One electron on the bare nuclei of C₃H₁₀OSi (SMILES CC([SiH3])CO)

The 15 nuclei of C₃H₁₀OSi are fixed by this idealized Z-matrix, in bohr and degrees:
C1
C2 C1 2.9
Si3 C2 3.6 C1 113
C4 C2 2.9 C1 111 Si3 −125
O5 C4 2.7 C2 111 C1 −60
H6 C1 2.05 C2 111 Si3 −55
H7 C1 2.05 C2 111 Si3 −175
H8 C1 2.05 C2 111 Si3 65
H9 C2 2.05 C1 107 H6 60
H10 Si3 2.8 C2 110 C1 −65
H11 Si3 2.8 C2 110 C1 55
H12 Si3 2.8 C2 109 C1 175
H13 C4 2.05 C2 112 C1 180
H14 C4 2.05 C2 111 C1 60
H15 O5 1.85 C4 108 C2 −60
One nonrelativistic electron in ℝ³ has H = −½Δ − Σ Zᵢ/rᵢ in atomic units. We enclose the deepest levels of this ion, C₃H₁₀OSi⁴⁹⁺.

Bounds are rounded outwards (lower ones down, upper ones up). Percentages come from the printed numbers.

Near a nucleus Z, the other 14 attract by Φ + U₁ + U₂ + …, where the multipole Uₗ has the angular mean square (Mₗrˡ)²/(2l+1), so M₁ is the field. Its 1s level should be near e = −Z²/2 − Φ. Distances are shown rounded, but all sums use them unrounded.
Si3: Φ = 6/5.43 + 6/3.6 + 6/5.36 + 8/7.81 + 1/5.73 + 1/7.26 + 1/5.89 + 1/4.58 + 3×1/2.8 + 1/5.64 + 1/5.82 + 1/8.18 ≈ 7.158, so e ≈ −105.158. The fields, 0.46 from C2, 0.21 from C4, 0.20 from C1, 0.13 from O5 and 10 more, combine to M₁ = 0.983; M₂ = 0.165 and M₃ = 0.070.
O5: Φ = 6/5.56 + 6/4.62 + 14/7.81 + 6/2.7 + 1/7.43 + 1/4.97 + 1/6.26 + 1/5.08 + 1/8.77 + 1/9.86 + 1/8.58 + 1/3.85 + 1/3.86 + 1/1.85 ≈ 8.477, so e ≈ −40.477. The fields, 0.82 from C4, 0.29 from H15, 0.28 from C2, 0.23 from Si3 and 10 more, combine to M₁ = 1.60; M₂ = 0.344 and M₃ = 0.170.

Cutting space into disjoint balls and their exterior, with Neumann conditions, lowers every level. For a nucleus alone in a ball of radius d, the slopes of hydrogen's regular s and p solutions at Zd give floors, in units of Z²: Si (d = 1) has its first two levels above −0.501×196 and −0.127×196; O (d = 1) has its first two levels above −0.501×64 and −0.159×64; C (d = 0.7) has no level under −0.522×36; H (d = 0.6) has no level under −2.557. In C2's ball the others attract by at most Σ Z/(distance − 0.7) ≈ 2×6/2.2 + 14/2.9 + 8/3.92 + 4×1/3.41 + 1/1.35 + 2×1/4.56 + 1/4.53 + 1/3.43 + 1/4.22, which rounds up to 15.5. The exterior's potential is harmonic, so it is lowest on some ball's surface. For each ball, here are that attraction, the floors under its first two levels, and the floor under the potential on its surface.
ball | others | first | second | surface
C1 | 12.4 | −31.2 | – | −21.0
C2 | 15.5 | −34.3 | – | −24.1
Si3 | 9.3 | −107.5 | −34.2 | −23.3
C4 | 14.5 | −33.3 | – | −23.1
O5 | 11.7 | −43.8 | −21.9 | −19.7
H9 (the worst H) | 14.9 | −17.5 | – | −16.6
So at most 2 levels lie under ρ = −34.3, set by C2's first level, and the ground energy is at least −107.5, against −1250 for the united atom. The balls tried give no ρ a full hartree above the 1s levels of C, so those aren't enclosed.

With that count, Temple's lower bound lies about σ²/(−34.3 − e) under the energy of a trial function with variance σ². A plain 1s has σ² ≈ M₁²/Z² + 9M₂²/2Z⁴ + 45M₃²/Z⁶. The factor 1 + Σ Uₗ(1/(lZ²) + r/((l+1)Z)), over l ≤ L, cancels those multipoles and gains about 9M₁²/4Z⁴ + 15M₂²/2Z⁶ + 525M₃²/8Z⁸.
Si3: σ² ≈ 0.983²/196 + 0.165²/8537 + 0.070²/167323 ≈ 0.0049, and with every remainder bounded it is at most 0.0050, costing 0.0050/70.9 = 7.1×10⁻⁵. Polarizing gains 5.7×10⁻⁵ + 2.7×10⁻⁸ + 2.2×10⁻¹⁰, and leaves σ² ≤ 3.6×10⁻⁶, 5.5×10⁻⁸, 2.4×10⁻⁸ for L = 1, 2, 3.
O5: σ² ≈ 1.60²/64 + 0.344²/910 + 0.170²/5825 ≈ 0.040, and with every remainder bounded it is at most 0.041, costing 0.041/6.18 = 0.0066. Polarizing gains 0.0014 + 3.4×10⁻⁶ + 1.1×10⁻⁷, and leaves σ² ≤ 0.00020, 2.2×10⁻⁵, 1.6×10⁻⁵ for L = 1, 2, 3.

Lehmann's method treats the 2 functions together: if (H−λ)(H−ρ) is negative on the span of m of them, m levels lie between λ and ρ. Terms between sites are bounded by Cauchy–Schwarz. This and Ritz's upper bounds take 0.3 s of interval arithmetic. The table has each level's enclosure without polarization, its widths before rounding as L grows, and the best enclosure.
level | near | L=0 | widths at L=1, 2, 3 | best | width/Φ
1 | Si3 | [−105.158078, −105.158007] | 5×10⁻⁸, 7×10⁻¹⁰, 3×10⁻¹⁰ | [−105.158063912, −105.158063911] | 1×10⁻⁸%
2 | O5 | [−40.4840, −40.4774] | 3×10⁻⁵, 3×10⁻⁶, 2×10⁻⁶ | [−40.478877, −40.478873] | 5×10⁻⁵%

To more digits O5's e is in [−40.4774640, −40.4774639], so level 2 lies between 0.00140 and 0.00142 below it. The balls' −107.5 was 2.2% too low.